Contact forces on a line: energy bounds for AAABBB with masses 2 : 3

Particles on a continuous line, at zero total momentum, have H = Σpᵢ²/2mᵢ − Σgᵢⱼ δ(xᵢ − xⱼ), with ħ = 1, masses m_A = 2 and m_B = 3, and couplings g_AA = 1, g_AB = 3 and g_BB = 3. Like particles are bosons. Bound the bottom E of the spectrum of AAABBB, and test its stability.

Bounds given as decimals are rounded outwards (lower ones down, upper ones up), and decimal values of ε down. Percentages come from the printed numbers.

Pairs. If the kinetic energy is shared out as Σaᵢⱼpᵢⱼ², with pᵢⱼ conjugate to xᵢ − xⱼ, each attractive pair contributes at least −g²/4a. With μ the reduced mass, the naive a = 1/(10μ) drops the pairs' overall motion, and Hall and Post's a = (mᵢ + mⱼ)/(2μΣm) does not. Their optimized version also mixes spectators' momenta into each pᵢⱼ (particles are numbered alphabetically). Percentages are gaps to the best upper bound, relative to its size.
The attractive pairs AA, AB and BB get a = (1/10, 1/12, 1/15) and E ≥ 3 × (−5/2) + 9 × (−27) + 3 × (−135/4) = −1407/4 (133%), or a = (2/15, 5/36, 2/15) and E ≥ 3 × (−15/8) + 9 × (−81/5) + 3 × (−135/8) = −4041/20 (34%). With p₁₂ = (p₁ − p₂)/2, p₁₄ = (p₁ − p₄)/2 − (5/32)(p₂ + p₃) − (1/8)(p₅ + p₆) and p₄₅ = (p₄ − p₅)/2, the shares can be a = (0.06111, 0.1580, 0.1333), rounded down, and E ≥ −191.1 (26%).

Orderings. Cut space into the orderings of the particles, and split each contact's g into shares y and y′ for the two orderings that meet there. In one ordering, give the particles numbers u that step up by y from left to right. Completing the squares |∂ᵢΨ + 2mᵢuᵢΨ|², with Σmu shifted to 0, absorbs those shares and leaves the energy ε = −2[Σmu² − (Σmu)²/Σm], so E ≥ min ε. One choice is y = g/2. Another is Barta's, 2mᵢuᵢ = −∂ᵢ ln ψ for ψ = exp(−Σκᵢⱼ|xᵢ − xⱼ|) with κ = μg, and then ε is ψ's local energy. Mirror images are counted together.
Here κ = 1 (AA), 18/5 (AB) and 9/2 (BB).
ordering | ε for y = g/2 | 2mu from ψ | its ε
AAABBB | −586/5 | −64/5, −54/5, −44/5, 9/5, 54/5, 99/5 | −874/5
AABABB | −2458/15 | −64/5, −54/5, −27/5, −8/5, 54/5, 99/5 | −802/5
AABBAB | −2362/15 | −64/5, −54/5, −27/5, 18/5, 28/5, 99/5 | −3758/25
AABBBA | −2122/15 | −64/5, −54/5, −27/5, 18/5, 63/5, 64/5 | −3614/25
ABAABB | −2122/15 | −64/5, −63/5, −18/5, −8/5, 54/5, 99/5 | −3902/25
ABABAB | −981/5 | −64/5, −63/5, −18/5, 18/5, 28/5, 99/5 | −146
ABABBA | −894/5 | −64/5, −63/5, −18/5, 18/5, 63/5, 64/5 | −3506/25
ABBAAB | −2122/15 | −64/5, −63/5, −18/5, 18/5, 28/5, 99/5 | −146
BAAABB | −544/5 | −99/5, −28/5, −18/5, −8/5, 54/5, 99/5 | −4046/25
BAABAB | −2362/15 | −99/5, −28/5, −18/5, 18/5, 28/5, 99/5 | −3794/25
Halving is limited by ABABAB, where u = (0, 3/2, 3, 9/2, 6, 15/2) and E ≥ −2[1305/4 − (117/2)²/15] = −981/5 (30%). Barta's choice is limited by AAABBB, and gives E ≥ −874/5 (16%).

Best shares. Maximizing min ε, with y + y′ ≥ g at each contact, is a convex problem, whose solution is rounded here. The last column compares its multipliers with the orderings' probabilities in the best one-term trial state shown below, each rounded so that they add up to 1.
ordering | y | ε | probability
AAABBB | 0.5, 0.5, 2.122, 1.5, 1.5 | −151.4 | 0.095 / 0.080
AABABB | 0.5, 1.595, 0.878, 1.844, 1.5 | −151.4 | 0.097 / 0.089
AABBAB | 0.5, 1.68, 1.5, 1.156, 1.602 | −151.4 | 0.109 / 0.108
AABBBA | 0.5, 1.776, 1.5, 1.5, 1.398 | −151.4 | 0.155 / 0.166
ABAABB | 1.115, 1.405, 0.5, 1.94, 1.5 | −151.4 | 0.086 / 0.083
ABABAB | 1.173, 1.32, 1.377, 1.06, 1.674 | −151.4 | 0.097 / 0.100
ABABBA | 1.248, 1.224, 1.5, 1.5, 1.326 | −151.4 | 0.140 / 0.155
ABBAAB | 1.251, 1.5, 1.623, 0.5, 1.752 | −151.4 | 0.097 / 0.100
BAAABB | 1.885, 0.5, 0.5, 2.035, 1.5 | −151.4 | 0.058 / 0.054
BAABAB | 1.827, 0.5, 1.5, 0.965, 1.749 | −151.4 | 0.066 / 0.065
So E ≥ −151.4, and with six decimals in y, E ≥ −151.36 (0.11%, 0.1 s).

Upper bounds. The state exp(−Σ c × gap between neighbours) is continuous if each rate c depends only on the two groups that the gap separates, and an ordering then has weight Π1/c, as does its mirror image.
Barta's ψ has c = 64/5 (A|AABBB), 99/5 (B|AAABB), 118/5 (AA|ABBB), 127/5 (AB|AABB), 153/5 (BB|AAAB), 162/5 (AAA|BBB) and 29 (AAB|ABB), and the weighted mean of its ε gives E ≤ −150.9. A sum of six such terms gives −151.20 (6.2 s).

Result. The same method bounds the fragments, whose energies are the break-up thresholds. For the whole cluster, −151.36 ≤ E ≤ −151.20. The thresholds obey E(AABBB) ≥ −102.05, E(AAABB) ≥ −72.51, E(ABBB) + E(AA) ≥ −61.18 and E(AABB) + E(AB) ≥ −50.58, and the rest are no lower than the last, so AAABBB is stable by at least 49.